Bose–Hubbard model on the square lattice with diagonals at filling 3/2

Each site of the infinite square lattice with diagonals (both diagonals of every square are bonds) holds any number of bosons, n = b†b. A site has 4 side bonds and 4 diagonal bonds.
H = −Σ_side K_ij − Σ_diagonal K_ij + Σ u_i, with K_ij = b_i†b_j + h.c. and u = 50n(n − 1).
Bound e, the lowest energy per site at mean density ⟨n⟩ = 3/2.

Bounds and percentage ranges are rounded outwards (lower ends down, upper ends up). Gaps and other percentages come from the printed numbers.

Anderson's bound writes H as a sum of overlapping cluster Hamiltonians h, each at least its lowest level. A chemical potential handles the density: replacing u by v = u − 90n shifts e by −135. Each h conserves N = Σ n, so small N can be diagonalized (levels at or near the minimum are rounded down, to certified floors). For the tail of large N, h is bounded by a sum of one-site floors, since ±K_ij ≤ n_i + n_j.
A side bond has h = −K₁₂ + (1/8)(v₁ + v₂). On |2, 1⟩, |3, 0⟩ (symmetrized) it is [−93/4, −√3; −√3, 15/4]. For N = 0…4 the lowest levels are 0, −12.25, −22.812, −23.3607, −20.901. For whole n the floor is 6.25n² − 18.5n ≥ 10n − 32 on each end, so h ≥ 10N − 64, which is at least −14 from N = 5 on.
A diagonal bond has the same h as a side bond.
So e ≥ 135 + 2 × (−23.3607) + 2 × (−23.3607) ≥ 41.557.

For the star of bonds around a site, let h be 0.54u − 52.4n at the centre, plus the mean of 0.23u − 23.1n − 2K over its 4 side neighbours, plus the mean of 0.23u − 23.1n − 2K over its 4 diagonal neighbours. For N = 0…19 the lowest levels are 0, −52.443, −58.761, −64.928, −70.966, −76.886, −82.689, −88.37, −93.915, −99.288, −101.203, −102.21, −102.831, −103.175, −103.2772, −103.134, −102.708, −101.875, −99.799, −95.362. For whole n the floor is 27n² − 83.4n ≥ 5n − 68.8 on the centre, 2.875n² − 9.15n ≥ 5n − 16.8 on each of 4 tips and 2.875n² − 9.15n ≥ 5n − 16.8 on each of 4 tips, so h ≥ 5N − 203.2, which is at least −103.2 from N = 20 on. The stars add up to H with u replaced by u − 98.6n, so e ≥ 147.9 − 103.2772 ≥ 44.622.

Trial states bound e from above. The best Gutzwiller product of one-site states that was found has probabilities P(0), P(1), … ≈ 0.002, 0.502, 0.491, 0.005, <0.001, … with |⟨b⟩| = 0.82. From its unrounded amplitudes, on-site energy 50.7013 and hopping −5.3797 give e ≤ 45.322. Products of clusters of 2 sites, holding 1/4 of the diagonal bonds, give 45.299. Those of 3 sites, holding 1/3 of the side bonds and 1/6 of the diagonal bonds, give 45.273. Those of 4 sites, holding 1/2 of the side bonds and 1/4 of the diagonal bonds, give 45.243.

In the table, a cluster's bonds first have equal weights within a class, each with its share of its ends. Then each u, n and bond gets its own weight. The chemical potential is optimized for every entry. Sectors up to the listed N are certified one by one, on symmetric states, which hold the lowest level by Perron–Frobenius. A 4-clique is four mutually bonded sites, and also counts as two triangles on one bond. Gaps from the reweighted bounds to 45.243 are relative to T = 5.46, the size of the hopping energy in the cluster product.
clusters | sites | N ≤ | states in the largest sector | e ≥ (equal) | e ≥ (reweighted) | gap | seconds
bonds | 2, 2 | 24 | 13 | 41.557 | 41.557 | 68% | 0.2
triangles | 3 | 8 | 25 | 43.672 | 43.672 | 29% | 0.1
4-cliques | 4 | 10 | 47 | 43.736 | 43.736 | 28% | 0.06
two triangles on one bond | 4, 4, 4 | 10 | 161 | 43.738 | 43.806 | 26% | 0.9
stars | 9 | 22 | 46653 | 44.696 | 44.698 | 10% | 41

For the stars, leaving the weights of n or of u unoptimized gives 44.696 or 44.696. With all weights free, also making equivalent sites agree on every P(n) up to n = 5 gives 44.699. At the reweighted optimum (44.698) the 9-site cluster has N = 13 and 14 with weights 0.50 and 0.50, and P(n) ≈ 0.002, 0.501, 0.492, 0.005, <0.001, … on a site of degree 8, against 0.002, 0.501, 0.492, 0.005, <0.001, … in the cluster product. Thus 44.699 ≤ e ≤ 45.243, and the Gutzwiller bound is too high by 1.4% to 12% of T.

With the hopping scaled by s, using reweighted two triangles on one bond:
s | e ≥ | Gutzwiller e ≤ | its largest |⟨b⟩|
1/4 | 48.607 | 48.960 | 0.74
1/2 | 47.103 | 47.835 | 0.76
3/4 | 45.499 | 46.623 | 0.79
5/4 | 42.030 | 43.933 | 0.85
3/2 | 40.180 | 42.458 | 0.87
2 | 36.281 | 39.263 | 0.92
As e is concave in s, the true hopping energy at s = 1 is at least (36.281 − 45.243)/1 = −8.962 and at most (45.243 − 48.607)/0.75 < −4.485.